Quantum Max Cut on a graph with 6 vertices and 8 edges

On 6 qubits, hᵢⱼ = (1 − SWAPᵢⱼ)/2 projects on a singlet. Bound the top eigenvalue λ of Σ hᵢⱼ over the 8 edges 1–2, 2–3, 2–4, 2–5, 2–6, 4–5, 4–6, 5–6.

Bounds are rounded outwards (lower ones down, upper ones up). Percentages come from the printed bounds, and the share of λ that the matching achieves is rounded down.

Any state's score bounds λ from below. A maximum cut, {1,3,5,6} | {2,4}, misses 2–4, 5–6, and scores 6/2 as a product state. Singlets on the matching 2–6, 4–5 leave 1/4 on the other edges, and score 2 + 6/4 = 3.5.

From above, a star of d edges has Σh ≤ (d+1)/2, so the positive parts of 2⟨h⟩ − 1 form a fractional matching. Its dual, yᵢ + yⱼ ≥ 1 with y = 1 on {2} and 1/2 on {4,5,6} (0 elsewhere), gives λ ≤ (8 + 2.5)/2 = 5.25.

Squares of Hermitian operators are nonnegative, and expand by h² = h and {hᵢⱼ, hᵢₖ} = (hᵢⱼ + hᵢₖ − hⱼₖ)/2.
  (8 − 3(h₁₂ + h₂₃ + h₂₄ + h₂₅ + h₂₆))² = 64 − 21(h₁₂ + h₂₃ + h₂₄ + h₂₅ + h₂₆) − 4.5(h₁₃ + h₁₄ + h₁₅ + h₁₆ + h₃₄ + h₃₅ + h₃₆ + h₄₅ + h₄₆ + h₅₆), weight 4
  (3 − 2(h₄₅ + h₄₆ + h₅₆))² = 9 − 6(h₄₅ + h₄₆ + h₅₆), weight 11
The weighted sum is ≥ 0, with constant 4×64 + 11×9 = 355. Dropping non-edges, each coefficient of −h should reach 84:
  1–2, 2–3: 4×21 = 84
  2–4, 2–5, 2–6: 4×21 = 84
  4–5, 4–6, 5–6: 4×4.5 + 11×6 = 84
So λ ≤ 355/84 < 4.2262.

Diagonalization certifies 3.99999 ≤ λ ≤ 4.00001. Measured from the lower end, the stars are 31% off and these squares 5.7%. At level k of a hierarchy, a semidefinite program finds the best sum of squares of degree-k polynomials in Paulis or swaps:
  Pauli level 1 (5 moments): λ ≤ 5.0001, 25% off
  swap level 1 (13 moments): λ ≤ 4.00001, <0.001% off
  Pauli level 2 (13 moments): λ ≤ 4.00001, <0.001% off
  swap level 2 (16 moments): λ ≤ 4.00001, <0.001% off

Total spin 3 scores 0. For each lower total spin S, the top eigenvalue, and its bound from swap level 1 with ⟨hS²⟩ = S(S+1)⟨h⟩ imposed:
  S = 2, irrep [5,1], dimension 6 − 1 = 5: 3; bound 3.001
  S = 1, irrep [4,2], dimension 15 − 6 = 9: 4; bound 4.001
  S = 0, irrep [3,3], dimension 20 − 15 = 5: 3.5; bound 3.501
Only S = 1 has a bound reaching λ.

By the printed squares alone, the matching achieves 3.5/4.2262 ≥ 82.8% of λ.